31 particles with the Coulomb repulsion 1/r in a periodic 3D cell

31 identical classical particles lie in a periodic cell of volume 31, which is the primitive cell of a bcc lattice. They and their images interact by v(r) = 1/r, in a uniform neutralizing background. Enclose e₀, the least value of the energy per particle e.

Bounds are rounded outwards (lower ones down, upper ones up) after allowing for numerical error, which can move even a round value. Gaps come from the printed bounds.

The edges are 3.428, 3.428, 3.428, and the wave exp(2πik·x) with indices (n₁ n₂ n₃) has k² = q/7.832, where q = n₁² + n₂² + n₃² + n₁n₂ + n₁n₃ + n₂n₃. Take Ewald's split v = s + w with s = erfc(√π r)/r, and let a hat denote the Fourier transform. Then e = b + ½ Σ s(r) + ½ Σ m ŵ(k). The first sum is over a particle's partners and images, averaged over particles, and the second over k ≠ 0, with m = |Σ exp(2πik·x)|²/961. The constant is b = [−ŝ(0) − w(0)]/2 = −1.5. Both sums are nonnegative, so e₀ ≥ −1.5001.

A Bravais lattice fits if its reciprocal basis has integer indices with determinant ±31. The best found are:
basis | q | first three r (partners) | ½ Σ s | ½ Σ m ŵ | e, at most
(1 0 2) (3 −1 −3) (1 3 −2) | 7, 10, 9 | 0.995 (2), 0.997 (2), 1.175 (2) | 0.03382 | 0.03884 | −1.4273
(1 0 2) (3 1 −2) (3 −3 −1) | 7, 9, 10 | 0.962 (2), 1.061 (2), 1.133 (2) | 0.03394 | 0.03885 | −1.4272
(1 0 2) (2 −3 −1) (2 2 −3) | 7, 9, 9 | 0.938 (2), 1.011 (2), 1.147 (2) | 0.03811 | 0.04200 | −1.4198
(1 1 −3) (2 1 1) (4 −2 −1) | 6, 11, 11 | 1.005 (6), 1.282 (6), 1.629 (6) | 0.03822 | 0.04892 | −1.4128
The best of 304 numerical descents is lower by 0.0100. A particle's nearest partners average 0.26 at 0.97, 0.13 at 0.98, 0.13 at 0.99, 7.81 at 1.01–1.18, 3.29 at 1.20–1.30 and 0.26 at 1.32, and its verified energy gives e₀ ≤ −1.4373.

Following Delsarte and Yudin, move a function g(x) = Σ g_k cos(2πk·x)/31 from the first sum to the second. Both stay nonnegative if g lies below s summed over images and g_k ≥ −ŵ(k), and the bound rises by [g₀ − g(0)]/2. Linear programs find g, and Taylor bounds on boxes prove the inequality. Gaps are relative to the 0.0627 between b and the upper bound. Unused waves have g_k = 0, so their ½ Σ m ŵ is dropped, which is listed for the best trial on the same scale. The relaxed (dual) optimum can give an unused wave an impossible m ≤ −0.002, and the first with k² < 5.5 is named.
q up to | waves | lower bound | gap | dropped | violated | seconds
2 | 18 | −1.4970 | 95% | 53% | m(2 0 −1) = −0.26 | 0.1
5 | 78 | −1.4796 | 67% | 51% | m(3 −1 −1) = −0.36 | 0.1
9 | 176 | −1.4735 | 58% | 9.9% | m(3 2 −2) = −0.037 | 0.3
19 | 530 | −1.4458 | 14% | under 0.1% | m(5 0 −1) = −0.12 | 0.3
28 | 934 | −1.4454 | 13% | under 0.1% | m(5 3 −4) = −0.013 | 1.3
38 | 1432 | −1.4453 | 13% | under 0.1% | m(7 0 −2) = −0.048 | 1.8
So −1.4453 ≤ e₀ ≤ −1.4373.

Some waves of the best certificate, with m averaged over those related by symmetry (uncertified; 0 means zero within the solvers' tolerance):
indices | number | q | k | ŵ | ŵ + g_k | m, relaxed | m, trial
(1 0 0) | 12 | 1 | 0.357 | 1.67 | 1.69 | 0 | 4×10⁻⁶
(1 1 −1) | 6 | 2 | 0.505 | 0.559 | 0.561 | 0 | 4×10⁻⁶
(2 0 −1) | 24 | 3 | 0.619 | 0.249 | 0.240 | 0 | 0.0001
(2 0 0) | 12 | 4 | 0.715 | 0.125 | 0.110 | 0 | 0.0003
(2 1 −1) | 24 | 5 | 0.799 | 0.0671 | 0.0496 | 0 | 0.00053
(3 −1 −1) | 8 | 6 | 0.875 | 0.0374 | 0.0216 | 0 | 8×10⁻⁵
(3 0 −1) | 48 | 7 | 0.945 | 0.0215 | 0.00835 | 0 | 0.0021
(2 2 −2) | 6 | 8 | 1.011 | 0.0126 | 0.00060 | 0 | 0.054
(3 0 0) | 12 | 9 | 1.072 | 0.00749 | 0 | 0.14 | 0.092
(3 1 −2) | 24 | 9 | 1.072 | 0.00749 | 0 | 0.056 | 0.21
(3 1 −1) | 24 | 10 | 1.130 | 0.00452 | 0 | 0.25 | 0.015
(4 −1 −1) | 24 | 11 | 1.185 | 0.00275 | 0 | 0.027 | 0.099
(4 0 −2) | 24 | 12 | 1.238 | 0.00169 | 0 | 0.16 | 0.046
(3 2 −2) | 24 | 13 | 1.288 | 0.00104 | 0 | 0.0027 | 0.0076
(4 0 −1) | 48 | 13 | 1.288 | 0.00104 | 0.00010 | 0 | 0.032
(5 0 −2) | 48 | 19 | 1.557 | 6.43×10⁻⁵ | 0.00073 | 0 | 0.029
Over all waves, and from unrounded values, the trial's ½ Σ (ŵ + g_k) m is 35% of the gap, with 6% from (5 0 −2), and its pairs' s − g is the rest.

The infinite bcc crystal has e = −1.4442. That lies within the enclosure, so no frustration is proved.